Spectral gap of wires joined as a complete bipartite graph K₃,₃

The wires are AD, AE, AF, BD, BE, BF, CD, CE, CF of length 1. The Hamiltonian is −d²/dx², with ψ continuous and outgoing slopes that add up to zero at each vertex, so λ₁ = 0. Bound the gap λ₂. Then enclose the next levels.

Bounds are rounded outwards (lower ones down, upper ones up). Percentages and ratios come from the printed bounds.

No single cut disconnects the graph, so rearrangement compares it with a ring of the same length 9: λ₂ ≥ 4π²/81 ≥ 0.487.

From above, take ψ linear on each wire, with A = 1, B = 0, C = −1, D = 0, E = 0, F = 0.

wire | ℓ | ∫ψ′² | ∫ψ | ∫ψ²
AD | 1 | 1 | 1/2 | 1/3
AE | 1 | 1 | 1/2 | 1/3
AF | 1 | 1 | 1/2 | 1/3
BD | 1 | 0 | 0 | 0
BE | 1 | 0 | 0 | 0
BF | 1 | 0 | 0 | 0
CD | 1 | 1 | −1/2 | 1/3
CE | 1 | 1 | −1/2 | 1/3
CF | 1 | 1 | −1/2 | 1/3
all | 9 | 6 | 0 | 2

Its mean is zero, so λ₂ ≤ 6/2 = 3.

On all such functions, ∫ψ′² − 2.7∫ψ² has the diagonal (0.3, 0.3, 0.3, 0.3, 0.3, 0.3) and the off-diagonals −1.45 for ℓ = 1. Of its pivots 0.300, 0.300, 0.300, −20.7, 0.604, 0.451, one is negative, so these functions' gap exceeds 2.7. The rest of a general ψ vanishes at the vertices, adds its energy without a cross term, and costs at least π². By Cauchy–Schwarz, 1/λ₂ ≤ 1/2.7 + 1/π², so λ₂ ≥ 2.120. Dividing the wires into equal elements, the same two arguments give:

length | nodes | lower | upper | width/upper | time
1 | 6 | 2.30 | 3.01 | 24% | 1 ms
1/2 | 15 | 2.43 | 2.60 | 6.5% | 1 ms
1/4 | 33 | 2.460 | 2.500 | 1.6% | 2 ms
1/8 | 69 | 2.4656 | 2.4754 | 0.40% | 3 ms

On a wire of length ℓ, a solution of energy k² is fixed by its end values, which allows an exact count. The number of levels below k² is Σ⌊kℓ/π⌋ plus the number of negative Gaussian pivots of the vertex matrix with diagonal Σ cot kℓ and off-diagonals −1/sin kℓ.

Here every kℓ is below π, so only the pivots count.

k | pivots, A to F | count
1.5707 | 0.00029, 0.00029, 0.00029, −10381, 0.00058, 0.00043 | 1
1.5708 | −1.1×10⁻⁵, −1.1×10⁻⁵, −1.1×10⁻⁵, 272242, −2.2×10⁻⁵, −1.7×10⁻⁵ | 5

The count alone gives 2.46709 ≤ λ₂ ≤ 2.46742, and its lower bound is 5.1 times the first one.

The same count encloses the next levels, here beside Friedlander's lower bound (nπ/18)² and the levels ((n − 1)π/9)² of an interval, which are no bound in general.

n | Friedlander | interval | lower | upper
3 | 0.274 | 0.487 | 2.467 | 2.468
4 | 0.487 | 1.10 | 2.467 | 2.468
5 | 0.761 | 1.95 | 2.467 | 2.468
6 | 1.09 | 3.05 | 9.869 | 9.870
7 | 1.49 | 4.39 | 9.869 | 9.870
8 | 1.94 | 5.97 | 9.869 | 9.870
9 | 2.46 | 7.80 | 9.869 | 9.870
10 | 3.04 | 9.87 | 9.869 | 9.870
11 | 3.68 | 12.2 | 22.20 | 22.21
12 | 4.38 | 14.7 | 22.20 | 22.21